Bottom of the lowest band, from local energies, in a rectangular lattice with plane group pm

A particle in the infinite continuum has H = −∇² + V, where

V = 0.3 C₁ − 0.1 C₂ + 0.3 C₃
C₁ = cos y
C₂ = cos x cos y
C₃ = cos x sin y

The coordinates are the phases bᵢ·r of the cell's reciprocal basis, so ∇² = ∂x² + 0.75∂y², with energies in units of ħ²b₁²/2m. Reciprocal vectors G = (h, j) have integer entries, and |G|² = h² + 0.75j². Bound the least energy E₀, which is measured from V's mean.

Bounds are rounded outwards (lower ones down, upper ones up). Percentages come from the printed numbers.

Term by term V ≥ −(0.3×1 + 0.1×1 + 0.3×1) = −0.7, and subdividing the cell proves V ≥ v = −0.501. To improve on E₀ ≥ −0.501, write H = (∇ + ∇S)†·(∇ + ∇S) + ε, with S real and periodic. Here ε = V + ∇²S − |∇S|² is the local energy of exp(−S). The first term is nonnegative and annihilates exp(−S), so min ε ≤ E₀ ≤ max ε (Barta).

Build S from C₁, C₂ and C₃. Each symmetrized wave C below has −∇²C = tC, so its coefficient in ∇Cᵢ·∇Cⱼ is that in CᵢCⱼ times (tᵢ + tⱼ − t)/2.

wave | t | size at most
C₁ | 0.75 | 1
C₂ | 1.75 | 1
C₃ | 1.75 | 1
C₄ = cos x | 1 | 1
C₅ = cos 2y | 3 | 1
C₆ = sin 2y | 3 | 1
C₇ = cos 2x | 4 | 1
C₈ = cos x cos 2y | 4 | 1
C₉ = cos x sin 2y | 4 | 1
C₁₀ = cos 2x cos 2y | 7 | 1
C₁₁ = cos 2x sin 2y | 7 | 1

C₁² = 1/2 + (1/2) C₅, so |∇C₁|² = 3/8 − (3/8) C₅
C₁C₂ = (1/2) C₄ + (1/2) C₈, so ∇C₁·∇C₂ = (3/8) C₄ − (3/8) C₈
C₁C₃ = (1/2) C₉, so ∇C₁·∇C₃ = −(3/8) C₉
C₂² = 1/4 + (1/4) C₅ + (1/4) C₇ + (1/4) C₁₀, so |∇C₂|² = 7/16 + (1/16) C₅ − (1/16) C₇ − (7/16) C₁₀
C₂C₃ = (1/4) C₆ + (1/4) C₁₁, so ∇C₂·∇C₃ = (1/16) C₆ − (7/16) C₁₁
C₃² = 1/4 − (1/4) C₅ + (1/4) C₇ − (1/4) C₁₀, so |∇C₃|² = 7/16 − (1/16) C₅ − (1/16) C₇ + (7/16) C₁₀

For S = s₁C₁ + s₂C₂ + s₃C₃, ε has mean −0.375 s₁² − 0.4375 s₂² − 0.4375 s₃², and its terms include C₁ times 0.3 − 0.75 s₁, C₂ times −0.1 − 1.75 s₂ and C₃ times 0.3 − 1.75 s₃.

The coefficients 0.4, −2/35 and 6/35 would make ∇²S cancel V. Tuned for a term-by-term estimate, S = 0.36 C₁ − 0.057 C₂ + 0.17 C₃ gives
ε = −0.0626651875 + 0.03 C₁ − 0.00025 C₂ + 0.0025 C₃ + 0.01539 C₄ + 0.0502031875 C₅ + 0.00121125 C₆ + 0.0020093125 C₇ − 0.01539 C₈ + 0.0459 C₉ − 0.0112223125 C₁₀ − 0.00847875 C₁₁.
The waves add up to at most 0.18256 in size, so E₀ ≥ −0.2453.

Tuned for the true minimum, S = 0.28 C₁ − 0.064 C₂ + 0.15 C₃ gives
ε = −0.04103575 + 0.09 C₁ + 0.012 C₂ + 0.0375 C₃ + 0.01344 C₄ + 0.03055025 C₅ + 0.0012 C₆ + 0.00166225 C₇ − 0.01344 C₈ + 0.0315 C₉ − 0.00805175 C₁₀ − 0.0084 C₁₁.
At (π, π/2), ε ≈ −0.1263, and subdivision proves −0.1263 ≤ ε ≤ 0.107 everywhere.

Since min ε is concave in S, it can be maximized numerically, and then proved by subdivision. The listed waves join S in order of their terms' sizes in the last ε above. The shortfall is measured from the upper end of −0.06980 ≤ E₀ ≤ −0.06979, which Ritz's method and a Schur complement give in 480 fully symmetric functions (the ground state is positive, so it has that symmetry).

waves in S | rounded coefficients of C₁, C₂, C₃ | E₀ ≥ | relative shortfall | time
C₁, C₂ and C₃ | 0.28, −0.064, 0.15 | −0.1230 | 76% | 38 ms
+ C₅, C₉ | 0.36, −0.056, 0.16 | −0.0924 | 32% | 44 ms
+ C₄, C₈, C₁₁ | 0.37, −0.050, 0.17 | −0.0881 | 26% | 72 ms
+ C₆, C₇, C₁₀ | 0.36, −0.055, 0.17 | −0.0801 | 15% | 50 ms
+ 11 more from the previous row's ε | 0.38, −0.054, 0.17 | −0.0726 | 4.0% | 0.2 s
+ 22 more from the previous row's ε | 0.38, −0.054, 0.17 | −0.0712 | 2.0% | 0.5 s

The dual of the first row minimizes the energy over densities subject only to the uncertainty relation ⟨−∇²⟩ ≥ (9/64) ⟨C₁⟩²/⟨3/8 − (3/8) C₅⟩ and those for other mixtures of C₁, C₂ and C₃. These means are uncertified:

mean of | relaxed density | ground state
C₁ | −0.48 | −0.35
C₂ | 0.20 | 0.03
C₃ | −0.12 | −0.08
−∇² | 0.077 | 0.062

Second-order perturbation theory gives −0.3²×(1/2)/0.75 − 0.1²×(1/4)/1.75 − 0.3²×(1/4)/1.75 ≈ −0.07429, which is provably too low, by about 6.4% of |E₀|.